Searching for the best lower bound from a fixed number of operators: 6 electrons in 5 orbitals of the molecule O=CN=O with its C–N bond stretched to 1.50 Å

The molecule CHNO₂ (SMILES O=CN=O, with its heavy atoms numbered from the left), with its C–N bond stretched from 1.30 to 1.50 Å. Bond lengths in Å: N–O4 1.20. We keep 6 electrons in 5 localized RHF/6-31G* orbitals, and freeze the other 24. Filled in the mean field: 1 = σ(C–N), 2 = sp(N), 3 = π(N–O4). Empty: 4 = π*(N–O4), 5 = σ*(C–N).

Let a_p and b_p remove an up and a down electron from orbital p, and E_pq = a_p†a_q + b_p†b_q. Then H = Σ h_pq E_pq + ½ Σ (pq|rs) (E_pq E_rs − δ_qr E_ps) is defined by these rounded integrals, with h_pq = h_qp and (pq|rs) = (qp|rs) = (rs|pq). Any others are set to zero. That can drop small repulsion integrals, apart from their mean field, which we add to h. With that and the rounding, this H is only a model of the active space. Energies are in millihartree.
h11 = −3487, h22 = −3319, h33 = −2870, h44 = −2803, h55 = −2333, h12 = −252, h13 = −12, h14 = −15, h15 = 472, h23 = −6, h24 = −5, h34 = −438, h35 = 10, h45 = 18
(11|11) = 751, (11|22) = 526, (11|33) = 403, (11|44) = 486, (11|55) = 638, (22|22) = 763, (22|33) = 446, (22|44) = 541, (22|55) = 476, (33|33) = 586, (33|44) = 571, (33|55) = 366, (44|44) = 616, (44|55) = 435, (55|55) = 617
(12|12) = 31, (13|13) = 17, (14|14) = 31, (15|15) = 163, (23|23) = 24, (24|24) = 51, (25|25) = 25, (34|34) = 183, (35|35) = 9, (45|45) = 20
(11|12) = 26, (11|13) = 5, (11|14) = 4, (11|15) = −68, (11|23) = 2, (11|24) = 2, (11|25) = −29, (11|34) = 129, (11|35) = 2, (11|45) = −12, (22|12) = 40, (22|14) = 3, (22|15) = −122, (22|25) = 7, (22|34) = 146, (22|35) = −2, (22|45) = −10, (33|12) = −2, (33|14) = 2, (33|15) = −93, (33|25) = 18, (33|34) = −56, (33|35) = −7, (33|45) = −3, (44|12) = 16, (44|14) = 4, (44|15) = −123, (44|25) = 8, (44|34) = 21, (44|35) = −6, (44|45) = −7, (55|12) = 14, (55|13) = 4, (55|14) = 3, (55|15) = −7, (55|23) = 2, (55|24) = 2, (55|25) = −25, (55|34) = 101, (55|35) = 3, (55|45) = −8
(12|15) = −11, (12|25) = −17, (12|34) = 17, (13|14) = 22, (13|15) = 3, (13|23) = 9, (13|24) = 15, (13|35) = −10, (13|45) = −16, (14|15) = −2, (14|23) = 14, (14|24) = 22, (14|35) = −14, (14|45) = −23, (15|23) = 2, (15|24) = 2, (15|25) = −12, (15|34) = −46, (15|35) = 2, (15|45) = 2, (23|24) = 34, (23|35) = −4, (23|45) = −8, (24|35) = −7, (24|45) = −14, (25|34) = −8, (34|35) = 3, (34|45) = −6, (35|45) = 11

E₀ is the lowest energy of this finite-basis H for 6 electrons with total spin 0. ⟨H⟩ is linear in the moments γ_pq = ⟨E_pq⟩ and Γ(pq|rs) = ⟨E_pq E_rs⟩ − δ_qr γ_ps, the spin-free one- and two-electron reduced density matrices (RDMs). As H is real, we can take the state to be real, with γ_pq = γ_qp and Γ(pq|rs) = Γ(rs|pq) = Γ(qp|sr). Minimizing ⟨H⟩ over all values of the moments that meet a chosen set of necessary conditions is a semidefinite program, and gives a lower bound (the variational 2-RDM method, or bootstrap).

Our operators are the excitations E_pq, the triplet excitations M_pq = √6 b_p†a_q, the singlet pairs S_pq = b_q a_p + b_p a_q, the triplet pairs T_pq = √6 a_q a_p, the hole pairs S† and T†, and c_p = √2 a_p and c†. The square roots only clear fractions. Averaging a state over all directions of its spin leaves γ and Γ unchanged, so we always do so, for trial states too. Then γ and Γ determine the averages of our operators' products, through ⟨a_p†a_q⟩ = γ_pq/2, ⟨a_p†b_r†b_s a_q⟩ = [2Γ(pq|rs) + Γ(ps|rq)]/6 and ⟨a_p†a_r†a_s a_q⟩ = [Γ(pq|rs) − Γ(ps|rq)]/6, and the same with a and b exchanged.

The N-representability conditions that we impose are:
- Sum rules, two for the number of electrons and one for the total spin: Σ γ_pp = 6, Σ_r Γ(pq|rr) = 5γ_pq and Σ_r Γ(pr|rq) = −γ_pq.
- The square O†O has ⟨O†O⟩ ≥ 0 for every real combination O of the operators in a chosen basis, so that their moment matrix ⟨A†B⟩ is positive semidefinite. It has a block for each type of operator, and the constant 1 counts as type E. Complete blocks give the P (S, T), Q (S†, T†) and G (E, M) conditions.

For a cubic operator O, the three-body terms cancel in the anticommutator {O†, O} = O†O + OO†, which we take as its square. So ⟨{O†, O}⟩ ≥ 0 is one more condition on the same moments (Erdahl). Cubic operators in the basis get blocks of their own, with entries ⟨{A†, B}⟩. The blocks Ec and Ma hold the products E_pq c_r (spin 1/2) and M_pq a_r (spin 3/2), and if complete they give the T2 condition. Sc and Ta hold S_pq c_r (spin 1/2) and T_pq a_r (spin 3/2), and give T1. Not all are independent, as S_pq c_r + S_qr c_p + S_rp c_q = 0.

This H is small enough to diagonalize, so we do that first. To make a trial state, we take the main kets of the exact lowest state, and optimize and round their amplitudes. This trial state, which we don't normalize, gives an upper bound. In its kets, pq creates the singlet pair a_p†b_q† + a_q†b_p†, and pp creates a_p†b_p†.
ψ = 1000|11 22 33⟩ − 221|11 22 44⟩ − 90|22 33 55⟩ − 42|11 33 44⟩ + 28|11 22 34⟩ + 22|22 44 55⟩ − 20|12 33 55⟩ − 18|13 22 45⟩ − 17|11 33 55⟩ − 13|22 33 44⟩ + 9|15 22 34⟩ − 8|11 22 45⟩ + 8|15 22 33⟩ + 7|12 33 44⟩ − 7|15 22 44⟩ − 5|11 23 45⟩ − 4|11 25 33⟩ + 4|11 44 55⟩ + 4|12 44 55⟩ − 4|22 34 55⟩ + 4|33 44 55⟩ − 3|11 22 55⟩ − 3|13 22 44⟩
Its energy is U ≈ −11958.671, and its correlation energy, counted from its first ket, is 63. The orbitals hold 1.98, 2.00, 1.90, 0.10 and 0.02 electrons. By the gap we mean U minus the lower bound, and by a gain or loss a rise or fall of the lower bound. We also use E₀ to judge our progress and decide when to stop.

We start with every linear and quadratic operator in the basis. The bound is then −11961.254.

We may add 8 operators, and want the smallest gap. We first choose them greedily. At each step we look for single operators or small groups that would rule out the current minimizer, and shortlist them, mainly by cheap estimates that use ψ. We try each candidate by solving again, and keep the one that raises the bound most per operator. Those that we show or work through are picked afterwards: the winner, and a sample that favours large gains and violations. Choices are made before rounding, and ties or very near ties are broken arbitrarily. Gains, losses and computed bounds follow from the rounded gaps, so a very small gain or loss shows as zero. Moments, matrix entries, weights and other diagnostics are each rounded from unrounded values, so they can disagree in the last digits, or show as zero when small. Numbers are computed in floating point unless they are called proved. Proved bounds are rounded outwards, and the windows between them come from the printed numbers, as do percentages. By the minimizer we mean the optimal moments, taken near their analytic centre if they aren't unique.

The dual solution is a certificate: it writes ⟨H⟩ as the bound plus nonnegative terms, such as weighted squares. A term's slack is its value in ψ, so the slacks add up to the gap and show where the bound, or ψ, falls short. In a tight certificate, an operator's square can therefore have a large weight only if the operator nearly annihilates ψ. A certificate's split into squares isn't unique, so squares that we quote in different places can come from different splits. If a square averages to −v at the minimizer, forcing it up to zero should raise the bound by about kv²/2, where k is its stiffness. A new operator often gains more than that, since it allows other squares too. One extra solve gives the stiffness of every square: 1/k = gᵀ(∇²Φ)⁻¹g, where g is the gradient of that average with respect to the independent moments, and Φ = −μ Σ log det is the interior-point solver's barrier, summed over the blocks and scalar inequalities, at the central path's point with μ = gap/200.

Step 1. The gap is 2.583. We try 22 candidates, and show 9.
(a) The minimizer has Γ(13|45) = 0.037 (0.025 in ψ; coefficient −32 in ⟨H⟩, counting every term with this moment). For A = M33a4, B = M31a5 and C = M13a5,
⟨{A†, A}⟩ = 3γ33 − 3Γ(33|33) − Γ(33|44) − 2Γ(34|43) = 0.004
⟨{A†, B}⟩ = Γ(13|54) − Γ(14|53) = 0.0003, ⟨{B†, B}⟩ = 3γ33 − 2Γ(11|33) + Γ(11|55) − Γ(13|31) − Γ(15|51) − 2Γ(33|55) − Γ(35|53) = −0.001
⟨{A†, C}⟩ = −2Γ(13|45) − Γ(15|43) = −0.050, ⟨{B†, C}⟩ = −3Γ(13|13) = −0.023, ⟨{C†, C}⟩ = 3γ11 − 2Γ(11|33) − 2Γ(11|55) − Γ(13|31) − Γ(15|51) + Γ(33|55) − Γ(35|53) = 0.32
So O = A + 0.8B + 0.2C has ⟨{O†, O}⟩ = −0.011, against 0.0034 in ψ.
Adding M13a5, M31a5 and M33a4 would give the enlarged matrix the lowest eigenvalue −0.0066, whose eigenvector's square has stiffness 22000, which suggests a gain of 0.48. They gain 0.384, and separately they gain 0.000, 0.006 and 0.000.
(b) The minimizer has Γ(55|55) = 0.0217 (0.0184 in ψ) and Γ(13|45) = 0.037 (0.025 in ψ; coefficient −32 in ⟨H⟩). For A = M51a5 and B = M43a5,
⟨{A†, A}⟩ = 3γ55 − Γ(11|55) − 2Γ(15|51) − 3Γ(55|55) = 0.0024
⟨{A†, B}⟩ = −2Γ(13|45) − Γ(15|43) = −0.050, ⟨{B†, B}⟩ = 3γ44 − 2Γ(33|44) + Γ(33|55) − Γ(34|43) − Γ(35|53) − 2Γ(44|55) − Γ(45|54) = 0.32
So O = A + 0.2B has ⟨{O†, O}⟩ = −0.0048, against 0.0051 in ψ.
Adding M43a5 and M51a5 would give eigenvalue −0.0054 and stiffness 13000, so we expect 0.19. They gain 0.242, though neither helps alone.
(c) The minimizer has Γ(13|45) = 0.037 (0.025 in ψ; coefficient −32 in ⟨H⟩). For A = E31c5 and B = E45c5,
⟨{A†, A}⟩ = 2γ33 + Γ(11|55) + 2Γ(13|31) − Γ(33|55) = 0.0068
⟨{A†, B}⟩ = Γ(13|45) = 0.037, ⟨{B†, B}⟩ = γ44 − Γ(44|55) + Γ(55|55) = 0.111
So O = A − 0.3B has ⟨{O†, O}⟩ = −0.0054, against 0.0042 in ψ.
Adding E31c5 and E45c5 would give eigenvalue −0.0050 and stiffness 20000, so we expect 0.25. They gain 0.261, though neither helps alone.
Gains from other candidates: M11a4, M13a5 and M33a4 → 0.173; M11a5 and M31a4 → 0.217; M31a5 → 0.006; M41a4, M43a5 and M51a5 → 0.247; S11c4, S13c5 and S23c5 → 0.175; S11c5 and S22c5 → 0.247.
We keep E31c5 and E45c5. The new certificate has E45c5 in the square of E31c5 − 0.31 E45c5, with weight 75.

Step 2. The gap is 2.322. We try 51 candidates, and show 13.
Terms with most slack, taking at most one from each block: the square of E13 + 0.97 E23 + 0.75 E45 − 0.46 E14 + … with weight 26 has 0.39; the square of E31c5 − 0.31 E45c5 with weight 75 has 0.34.
(a) The minimizer has γ55 = 0.0231 (0.0209 in ψ) and Γ(12|12) = 0.0074 (0.0041 in ψ; coefficient 31 in ⟨H⟩). For A = S11c5 and B = S22c5,
⟨{A†, A}⟩ = 8 − 8γ11 − 4γ55 + 4Γ(11|11) + 4Γ(11|55) = 0.0038
⟨{A†, B}⟩ = 4Γ(12|12) = 0.029, ⟨{B†, B}⟩ = 8 − 8γ22 − 4γ55 + 4Γ(22|22) + 4Γ(22|55) = 0.088
So O = A − 0.3B has ⟨{O†, O}⟩ = −0.0057, against 0.0028 in ψ.
Adding S11c5 and S22c5 would give eigenvalue −0.0055 and stiffness 11000, so we expect 0.17. They gain 0.197, though neither helps alone.
(b) The minimizer has γ55 = 0.0231 (0.0209 in ψ) and γ15 = 0.0213 (0.0178 in ψ; coefficient 944 in ⟨H⟩). For A = S11c5, B = S22c5 and C = S55c1,
⟨{A†, A}⟩ = 8 − 8γ11 − 4γ55 + 4Γ(11|11) + 4Γ(11|55) = 0.0038
⟨{A†, B}⟩ = 4Γ(12|12) = 0.029, ⟨{B†, B}⟩ = 8 − 8γ22 − 4γ55 + 4Γ(22|22) + 4Γ(22|55) = 0.09
⟨{A†, C}⟩ = 4γ15 − 4Γ(11|15) − 4Γ(15|55) = 0.002, ⟨{B†, C}⟩ = −4Γ(12|52) = −0.003, ⟨{C†, C}⟩ = 8 − 4γ11 − 8γ55 + 4Γ(11|55) + 4Γ(55|55) = 0.01
So O = A − 0.3B − 0.3C has ⟨{O†, O}⟩ = −0.0063, against 0.0028 in ψ.
Adding S11c5, S22c5 and S55c1 would give eigenvalue −0.0062 and stiffness 11000, so we expect 0.21. They gain 0.230, though none of them helps alone.
Gains from other candidates: E13c5 → 0.067; E15c3 → 0.018; E23c5 → 0.013; E31c1 → 0.059; E31c4 → 0.020; E35c1 → 0.072; E41c1 → 0.133; E41c5 → 0.072; E45c1 → 0.107; M13a5, M31a5 and M33a4 → 0.143; S11c5, S22c5 and S34c1 → 0.230.
We keep E41c1, which takes two electrons from σ(C–N) and puts one into π*(N–O4). The new certificate has E41c1 in the square of E31c5 − 0.24 E45c5 + 0.03 E41c1, with weight 80, and its cross terms with E41c1 supply −5.1 of the coefficient −28 of Γ(14|35) in ⟨H⟩.

Step 3. The gap is 2.189. We try 51 candidates, and show 10.
Slack in each block or other part of the certificate, leaving out any that rounds to zero: E 0.92, M 0.41, S 0.07, S† 0.26, T† 0.30, Ec 0.23.
(a) The minimizer has Γ(13|45) = 0.031 (0.025 in ψ; coefficient −32 in ⟨H⟩) and Γ(45|54) = −0.007 (0.001 in ψ; coefficient 20 in ⟨H⟩). For A = E31c5, B = E45c1, C = E45c5 and D = E41c1,
⟨{A†, A}⟩ = 2γ33 + Γ(11|55) + 2Γ(13|31) − Γ(33|55) = 0.0110
⟨{A†, B}⟩ = −γ34 − Γ(13|41) − Γ(35|54) = 0.0008, ⟨{B†, B}⟩ = 2γ44 − Γ(11|44) + Γ(11|55) + 2Γ(45|54) = 0.0092
⟨{A†, C}⟩ = Γ(13|45) = 0.0314, ⟨{B†, C}⟩ = −Γ(14|45) − Γ(15|44) + Γ(15|55) = −0.0107, ⟨{C†, C}⟩ = γ44 − Γ(44|55) + Γ(55|55) = 0.104
⟨{A†, D}⟩ = −Γ(14|35) − Γ(15|34) = −0.105, ⟨{B†, D}⟩ = Γ(11|15) + Γ(14|45) = 0.022, ⟨{C†, D}⟩ = Γ(15|15) = −0.187, ⟨{D†, D}⟩ = γ44 + Γ(11|11) − Γ(11|44) = 1.89
So O = A − 0.4B − 0.3C + 0.03D has ⟨{O†, O}⟩ = −0.0020, against 0.0038 in ψ.
Adding E45c1 would give eigenvalue −0.0016 and stiffness 71000, so we expect 0.091. It gains 0.116.
(b) The minimizer has Γ(13|45) = 0.031 (0.025 in ψ; coefficient −32 in ⟨H⟩). For A = E35c1, B = E31c5 and C = E45c5,
⟨{A†, A}⟩ = 2γ33 − Γ(11|33) + Γ(11|55) + 2Γ(35|53) = −0.0006
⟨{A†, B}⟩ = −γ33 − Γ(13|31) + Γ(15|51) − Γ(35|53) = −0.0008, ⟨{B†, B}⟩ = 2γ33 + Γ(11|55) + 2Γ(13|31) − Γ(33|55) = 0.011
⟨{A†, C}⟩ = −Γ(13|45) − Γ(15|43) = −0.0065, ⟨{B†, C}⟩ = Γ(13|45) = 0.031, ⟨{C†, C}⟩ = γ44 − Γ(44|55) + Γ(55|55) = 0.104
So O = A − 0.4B + 0.2C has ⟨{O†, O}⟩ = −0.0016, against 0.0032 in ψ.
Adding E35c1 would give eigenvalue −0.0021 and stiffness 18000, so we expect 0.040. It gains 0.057.
Gains from other candidates: E13c5 → 0.068; E15c3 → 0.019; E23c5 → 0.019; E31c1 → 0.045; E35c5 → 0.038; E44c5 → 0.010; M11a5, M43a5 and M51a5 → 0.112; S11c5 and S22c5 → 0.161.
We keep E45c1, which takes two electrons from σ(C–N) and σ*(C–N) and puts one into π*(N–O4). Since E45c1 takes an electron from the nearly empty σ*(C–N), and its adjoint puts an electron into the nearly full σ(C–N), both nearly annihilate ψ, and its square averages to only 0.012 there. The new certificate has E45c1 in the square of E31c5 − 0.33 E45c1 − 0.27 E45c5 + 0.03 E41c1, with weight 86, and its cross terms with E45c1 supply −17 of the coefficient −46 of Γ(14|45) in ⟨H⟩.

Step 4. The gap is 2.073. We try 52 candidates, and show 11.
(a) For A = E35c1 and B = E45c1,
⟨{A†, A}⟩ = 2γ33 − Γ(11|33) + Γ(11|55) + 2Γ(35|53) = −0.0008
⟨{A†, B}⟩ = 2γ34 − Γ(11|34) + 2Γ(35|54) = 0.0033, ⟨{B†, B}⟩ = 2γ44 − Γ(11|44) + Γ(11|55) + 2Γ(45|54) = 0.010
So O = A − 0.3B has ⟨{O†, O}⟩ = −0.0019, against 0.0021 in ψ.
Adding E35c1 would give eigenvalue −0.0019 and stiffness 14000, so we expect 0.025. It gains 0.029.
(b) The minimizer has γ55 = 0.0229 (0.0209 in ψ) and Γ(12|12) = 0.0069 (0.0041 in ψ; coefficient 31 in ⟨H⟩). For A = S11c5 and B = S22c5,
⟨{A†, A}⟩ = 8 − 8γ11 − 4γ55 + 4Γ(11|11) + 4Γ(11|55) = 0.0044
⟨{A†, B}⟩ = 4Γ(12|12) = 0.028, ⟨{B†, B}⟩ = 8 − 8γ22 − 4γ55 + 4Γ(22|22) + 4Γ(22|55) = 0.083
So O = A − 0.3B has ⟨{O†, O}⟩ = −0.0049, against 0.0028 in ψ.
Adding S11c5 and S22c5 would give eigenvalue −0.0042 and stiffness 11000, so we expect 0.10. They gain 0.116, though neither helps alone.
(c) The minimizer has Γ(13|45) = 0.030 (0.025 in ψ; coefficient −32 in ⟨H⟩). For A = E31c5, B = E45c5, C = E13c5 and D = E41c1,
⟨{A†, A}⟩ = 2γ33 + Γ(11|55) + 2Γ(13|31) − Γ(33|55) = 0.01123
⟨{A†, B}⟩ = Γ(13|45) = 0.03025, ⟨{B†, B}⟩ = γ44 − Γ(44|55) + Γ(55|55) = 0.1029
⟨{A†, C}⟩ = 2Γ(13|13) = 0.0159, ⟨{B†, C}⟩ = Γ(13|54) = 0.0013, ⟨{C†, C}⟩ = 2γ11 − Γ(11|55) + 2Γ(13|31) + Γ(33|55) = 0.211
⟨{A†, D}⟩ = −Γ(14|35) − Γ(15|34) = −0.1015, ⟨{B†, D}⟩ = Γ(15|15) = −0.186, ⟨{C†, D}⟩ = 0, ⟨{D†, D}⟩ = γ44 + Γ(11|11) − Γ(11|44) = 1.89
So O = A − 0.24B − 0.07C + 0.03D has ⟨{O†, O}⟩ = −0.00022, against 0.0022 in ψ.
Adding E13c5 would give eigenvalue −0.0010 and stiffness 97000, so we expect 0.049. It gains 0.072.
Gains from other candidates: E23c5 → 0.025; E31c1 → 0.028; E31c4 → 0.022; E41c5 → 0.033; E42c1 → 0.010; E44c5 → 0.011; M33a4 and M54a5 → 0.031; M34a5, M43a5 and M51a5 → 0.079.
We keep E13c5, which takes two electrons from π(N–O4) and σ*(C–N) and puts one into σ(C–N).

Step 5. The gap is 2.001. We try 50 candidates, and show 6.
The off-diagonal moments that lower the minimizer's energy most, relative to ψ, are Γ(15|34) = 0.086 (0.068 in ψ; coefficient −92 in ⟨H⟩), Γ(15|15) = −0.185 (−0.179 in ψ; coefficient 163 in ⟨H⟩), Γ(11|34) = 0.0795 (0.0819 in ψ; coefficient 258 in ⟨H⟩) and Γ(25|25) = −0.057 (−0.034 in ψ; coefficient 25 in ⟨H⟩).
add | lowest eigenvector of the enlarged matrix | eigenvalue −v | eigenvector's square in ψ | k | kv²/2 | gain
E25c3 | 0.9 E31c5 − 0.3 E45c1 − 0.2 E45c5 + 0.03 E25c3 + … | −0.00012 | 0.0019 | 740000 | 0.005 | 0.012
E35c1 | E35c1 − 0.3 E45c1 − 0.06 E31c5 + 0.03 E13c5 + … | −0.0020 | 0.0016 | 13000 | 0.026 | 0.033
E42c1 | 0.9 E31c5 − 0.3 E45c1 − 0.3 E45c5 + 0.006 E42c1 + … | −0.00015 | 0.0019 | 580000 | 0.007 | 0.013
M34a5, M43a5, M51a5 | 0.9 M51a5 + 0.4 M43a5 − 0.08 M34a5 | −0.0046 | 0.0049 | 5900 | 0.062 | 0.102
S11c5, S22c5 | S11c5 − 0.3 S22c5 | −0.0044 | 0.0027 | 12000 | 0.12 | 0.138
S11c5, S22c5, S34c1 | 0.9 S11c5 − 0.3 S22c5 + 0.2 S34c1 | −0.0051 | 0.0023 | 11000 | 0.14 | 0.167
We keep S11c5 and S22c5. Since S22c5 takes an electron from the nearly empty σ*(C–N), and its adjoint puts an electron into the nearly full sp(N), both nearly annihilate ψ, and its square averages to only 0.088 there. The new certificate has S22c5 in the square of S11c5 − 0.29 S22c5, with weight 50.

Step 6. The gap is 1.863. We try 45 candidates, and show 9.
(a) The minimizer has γ55 = 0.0232 (0.0209 in ψ) and Γ(12|12) = 0.0059 (0.0041 in ψ; coefficient 31 in ⟨H⟩). For A = S11c5, B = S22c5 and C = S11c4,
⟨{A†, A}⟩ = 8 − 8γ11 − 4γ55 + 4Γ(11|11) + 4Γ(11|55) = 0.0069
⟨{A†, B}⟩ = 4Γ(12|12) = 0.0236, ⟨{B†, B}⟩ = 8 − 8γ22 − 4γ55 + 4Γ(22|22) + 4Γ(22|55) = 0.081
⟨{A†, C}⟩ = −4γ45 + 4Γ(11|45) = 0.024, ⟨{B†, C}⟩ = 0, ⟨{C†, C}⟩ = 8 − 8γ11 − 4γ44 + 4Γ(11|11) + 4Γ(11|44) = 0.41
So O = A − 0.3B − 0.06C has ⟨{O†, O}⟩ = −0.0014, against 0.0028 in ψ.
Adding S11c4 would give eigenvalue −0.0013 and stiffness 49000, so we expect 0.041. It gains 0.053.
(b) The minimizer has Γ(44|55) = 0.023 (0.005 in ψ). For A = M41a5,
⟨{A†, A}⟩ = 3γ44 − 2Γ(11|44) + Γ(11|55) − Γ(14|41) − Γ(15|51) − 2Γ(44|55) − Γ(45|54) = −0.00056
So O = A has ⟨{O†, O}⟩ = −0.00056, against 0.0053 in ψ.
Adding M41a5 would give eigenvalue −0.00056 and stiffness 7100, so we expect 0.001. It gains 0.001.
Gains from other candidates: E31c2 → 0.003; E31c4 → 0.032; E35c1 → 0.006; E41c5 → 0.025; S22c4 → 0.006; S34c1 → 0.029; S55c1 → 0.021.
We keep S11c4, which takes three electrons from σ(C–N) and π*(N–O4).

With 8 operators added, the bound is −11960.481 and the gap is 1.810.

Later choices can make earlier ones redundant, so we next try swaps. We take out each of the added operators in turn, try up to 20 likely others in its place, and list the best of them. For up to seven rounds we make the best swap, unless it gains very little. After the first round, a table may show only the best swap and a random sample of the others.

Swap 1. The gap is 1.810.
take out | gap without it | put in | gap then
E13c5 | 1.907 | S44c5 | 1.864
E31c5 | 2.297 | S13c5 | 2.219
E41c1 | 1.911 | E41c5 | 1.867
E45c1 | 1.887 | E35c1 | 1.847
E45c5 | 2.230 | E41c5 | 2.128
S11c4 | 1.863 | E31c4 | 1.831
S11c5 | 2.001 | E23c5 | 1.956
S22c5 | 2.001 | E23c5 | 1.956
These swaps would gain very little, if anything, so we stop.

A greedy search favours the blocks that it has already opened. So for each block that lacks more than 5 operators at the start, we also try filling it first, and using the others only once it stops gaining. In both stages we undo any last steps that gain little per operator. These are the operators picked, with the gap after each:
Block Ec first: E31c5 and E45c5 → 2.322; E41c1 → 2.189; E45c1 → 2.073; E13c5 → 2.001; E23c5 → 1.956; E41c5 → 1.918.
Block Ma first: M13a5, M31a5 and M33a4 → 2.199; M23a5 → 2.102; M43a5, M51a4 and M51a5 → 1.869; M34a5 → 1.784.
Block Sc first: S11c5 and S22c5 → 2.336; S11c4, S13c5 and S23c5 → 2.076; S55c4 → 1.984; S45c1 → 1.920; S55c1 → 1.882.
Block Ta first: we find no operator or small group in it that is worth adding.
We also try a beam search, with a tighter shortlist. It extends each basis by only its most promising candidates, and keeps the best four such bases of each size, counting those with equal gaps as one. It picks these, with the gap after each: S11c5 and S22c5 → 2.336; M11a5 and M31a4 → 1.989; M51a2 → 1.682; M41a3 → 1.565; S11c4 → 1.485; M12a5 → 1.441.

We can also work downwards, by completing blocks and then repeatedly dropping the new operators that the certificate needs least, until few enough are left:
blocks completed | new operators | gap with them all | left after pruning | gap
Ec | 125 | 0.063 | E11c5, E15c1, E21c2, E34c1, E44c5, E45c4, E52c1, E55c5 | 2.428
Ma | 50 | 0.233 | M11a5, M12a5, M13a4, M21a5, M23a4, M31a4, M42a3, M51a2 | 1.573
Sc | 50 | 0.895 | S11c2, S11c4, S11c5, S13c5, S22c1, S22c5, S45c1, S55c1 | 2.010
We also try completing block Ta, but even that doesn't beat the greedy choice, so we don't prune it.

The best choice that we kept is M11a5, M12a5, M31a4, M41a3, M51a2, S11c4, S11c5 and S22c5, with a gap of 1.441 against the greedy 1.810. It has 3 operators in common with the greedy choice.

Completing every cubic block would leave a gap of 0.061.

The sum-of-squares certificate for the conditions that we chose, rounded to rational numbers and verified in exact arithmetic, proves E₀ ≥ −11960.112. These are some of its main squares:
weight | operator | slack
463 | E15 + 0.23 E55 + 0.2 E11 − 0.51 + … | 0.18
225 | E34 + 0.25 E11 + 0.23 E55 − 0.22 E33 + … | 0.24
47 | M15 − 0.56 M34 + 0.14 M43 − 0.14 M55 + … | 0.03
43 | S33† − 0.52 S34† + 0.39 S22† + 0.37 S12† + … | 0.01
131 | M11a5 + 0.22 M31a4 + 0.07 M12a5 − 0.03 M41a3 + … | 0.11
83 | S11c5 − 0.25 S22c5 − 0.04 S11c4 | 0.13
The sum E11 + E55 counts the electrons in σ(C–N) and σ*(C–N) together, and that number fluctuates much less than its parts: its variance is 0.0029 in ψ, against 0.039 for E55 alone.
The sum E11 + E55 counts the electrons in σ(C–N) and σ*(C–N) together, and that number fluctuates much less than its parts: its variance is 0.0029 in ψ, against 0.036 for E11 alone.
To see why M34 and M43 go together, note that M34|11 22 44⟩ = −M43|11 22 33⟩. These kets have amplitudes −221 and 1000 in ψ, so they cancel in M34 − 0.22 M43. Its square averages to 0.0028 in ψ, against 0.28 for M34 alone.

With the trial state, we have proved −11960.112 ≤ E₀ ≤ −11958.670, a window of 1.442, or 2.3% of ψ's correlation energy. Our earlier diagonalization gave E₀ ≈ −11958.718, so the lower bound is off by 1.394 and the upper by 0.048.